Three spinless fermions on a ring with a barrier

Three spinless fermions (ħ = m = 1) move in the continuum on a ring of circumference 4, with −2 ≤ x ≤ 2, in the potential v(x) = χ[−0.5, 0.5], where χ is 1 on its interval and 0 elsewhere. They have the Gaussian repulsion w(r) = 0.5 exp(−4r²) along the chord r = (4/π)|sin(πΔx/4)|. E is the lowest level without flux. What does a flux Φ of half a quantum do?

Bounds, including those on one-particle levels, are rounded outwards (lower ones down, upper ones up). Tabulated gaps come from the printed numbers.

The lowest one-particle levels are:
Φ | orbital | free wavenumber | energy to first order in v | certified at least
0 | 1 | 0 | 0 + 0.2500 | 0.1751
0 | 2, 3 | ±(1/2)π | 1.2337 + 0.2500 ± 0.1592 | 1.3157, 1.6759
0 | 4, 5 | ±π | 4.9348 + 0.2500 ± 0 | 5.1748, 5.2155
½ | 1, 2 | ±(1/4)π | 0.3084 + 0.2500 ± 0.2251 | 0.3304, 0.7153
½ | 3, 4 | ±(3/4)π | 2.7758 + 0.2500 ± 0.0750 | 2.9384, 3.1475
Dropping w gives E ≥ 0.1751 + 1.3157 + 1.6759 = 3.1667.

A preliminary trial state gives E ≤ 3.27. Bazley's inequality w ≥ P[P(w + c)⁻¹P]⁻¹P − c holds for any projection P and shift c > 0. If P keeps the orbital products with energy under the cutoff 3.27 + 3c, all others stay at or above 3.27, and a finite matrix gives the bound. Projected singly, the pairs in the orbitals (1,2,3), even or odd under exchange, would trade means for harmonic means:
pair | number | ⟨w⟩ | 1/⟨1/(w + 1)⟩ − 1
(1,2) odd | 1 | 0.119 − 0.099 ≈ 0.020 | 0.018
(1,3) odd | 1 | 0.105 − 0.082 ≈ 0.023 | 0.021
(2,3) odd | 1 | 0.090 − 0.033 ≈ 0.057 | 0.051
First order is about 3.1667 + 0.020 + 0.023 + 0.057 ≈ 3.267. The cutoff 6.27 keeps one state and gives 3.256. The best trial state's main configurations in the first eight orbitals have these uncertified weights.
orbitals | energy | in that matrix's lowest state | in the best trial state
(1,2,3) | 0.1751 + 1.3157 + 1.6759 = 3.1667 | 1.0000 | 0.9999
all others | – | under 0.0005 | 0.0001

Rayleigh–Ritz gives upper bounds, and gaps are relative to w's effect, 0.100.
c | cutoff | states | lower | upper | gap | time
1 | 6.27 | 1 | 3.256 | 3.268 | 12% | 40 ms
3 | 12.27 | 10 | 3.2652 | 3.2670 | 1.8% | 50 ms
7 | 24.27 | 38 | 3.26649 | 3.26670 | 0.21% | 50 ms
15 | 48.27 | 128 | 3.266626 | 3.266661 | 0.035% | 60 ms
30 | 93.27 | 378 | 3.266633 | 3.266658 | 0.025% | 0.15 s
At the fixed cutoff 48.27, c = 0.75 gives 3.266455, c = 7.5 gives 3.266615, c = 15 gives 3.266626 and c = 16.5 gives only the omitted states' 48.27 − 3 × 16.5 = −1.23. Altogether 3.266633 ≤ E ≤ 3.266658. Even without w, the enclosures of the orbital energies would leave a gap of 2.3×10⁻⁵.

The same method encloses the other state.
state | bound without w | main orbitals and weight | lower | upper | minus E
lowest level at Φ = ½ | 3.9841 | (1,2,3), over 99% | 4.083790 | 4.083818 | [0.817132, 0.817185]
The flux raises the ground state by between 0.817132 and 0.817185.

Other repulsions give:
w | ground state at Φ = 0 | at Φ = ½ | shift
0.05 exp(−4r²) | [3.17688, 3.17692] | [3.99432, 3.99436] | [0.81740, 0.81748]
0.125 exp(−4r²) | [3.19195, 3.19198] | [4.00935, 4.00938] | [0.81737, 0.81743]
0.25 exp(−4r²) | [3.21696, 3.21700] | [4.03428, 4.03432] | [0.81728, 0.81736]
0.75 exp(−4r²) | [3.31582, 3.31586] | [4.13281, 4.13284] | [0.81695, 0.81702]